Building the Kantorovich potential of three electrons on 6 sites of a diamond lattice

A finite lattice model has three electrons, at most one per site. With coordinates in units of 1/√3, the sites are A (1,2,0), B (2,1,1), C (0,3,1), D (1,0,2), E (1,4,2), F (0,5,3). The softened Coulomb pair energy 180/(r + 2) is rounded to w = 60, 50, 46, 42, 40, 37, 36 at squared distances r² = 1, 8/3, 11/3, 16/3, 19/3, 8, 9. The mean occupations are ρ = A 0.6, B 0.4, C 0.6, D 0.4, E 0.5, F 0.5. A plan is a mixture of configurations (lists of occupied sites) with these means, and V is the least mean repulsion of any plan. No quantum state with these occupations has less.

The pair energies are
   B  C  D  E  F
A 60 60 50 50 40
B    50 60 46 37
C       46 60 50
D          42 36
E             60

Given any potential u on the sites, call a configuration's repulsion minus its sum of u its net energy. If c is the lowest of the 20 net energies, averaging gives V ≥ c + Σ u_i ρ_i. Start from u = 0. The lowest configuration is ADF, so V ≥ c = 50 + 40 + 36 = 126.

If every lowest configuration has at most k electrons in a set S, but ρ(S) > k, raising u on S by δ gains δ(ρ(S) − k), until a fuller configuration ties. Each step scans many sets for an S with a large gain. It lists the configurations that are lowest, then one that ties with them soonest and its present net energy.
1. S = ABCE has ρ = 2.1 but gets 1 from ADF. ABF has 2 there, at 137, so δ = 11. Now u = (11, 11, 11, 0, 11, 0), c = 115, V ≥ 138.1.
2. S = ACE has ρ = 1.7 but gets 1 from ABF, ADF, BCF. ADE has 2 there, at 142 − 11 − 11 = 120, so δ = 5. Now u = (16, 11, 16, 0, 16, 0), c = 110, V ≥ 141.6.
3. S = AC has ρ = 1.2 but gets 1 from ABF, ADE, ADF, BCF. ACF has 2 there, at 150 − 16 − 16 = 118, so δ = 8. Now u = (24, 11, 24, 0, 16, 0), c = 102, V ≥ 143.2.
4. S = CE has ρ = 1.1 but gets at most 1 from ABF, ACF, ADE, ADF, BCF. BCE has 2 there, at 156 − 11 − 24 − 16 = 105, so δ = 3. Now u = (24, 11, 27, 0, 19, 0), c = 99, V ≥ 143.5.

The lowest configurations can now be mixed into ρ, and such a plan attains the bound:
probability | configuration | repulsion | sum of u
0.4 | ADE | 50 + 50 + 42 = 142 | 43
0.3 | BCF | 50 + 37 + 50 = 137 | 38
0.2 | ACF | 60 + 40 + 50 = 150 | 51
0.1 | BCE | 50 + 46 + 60 = 156 | 57
Hence V = 0.4·142 + 0.3·137 + 0.2·150 + 0.1·156 = 143.5, which is 44.34 below the mean field, Σ_{i<j} w_ij ρ_i ρ_j = 187.84. Relative to that 44.34, the gap was 39% initially, 12% after step 1, 4.3% after step 2 and 0.68% after step 3.

A state with this density exceeds V by its mean net energy above c. The next configurations are ACE (1 above), ABE (3 above), ABF (3 above), ADF (3 above), CDE (3 above) and ACD (6 above), which ties with one other. So any state with this density, quantum or classical, whose repulsion is at most 143.6 has at least 90% of its probability on the four lowest ones.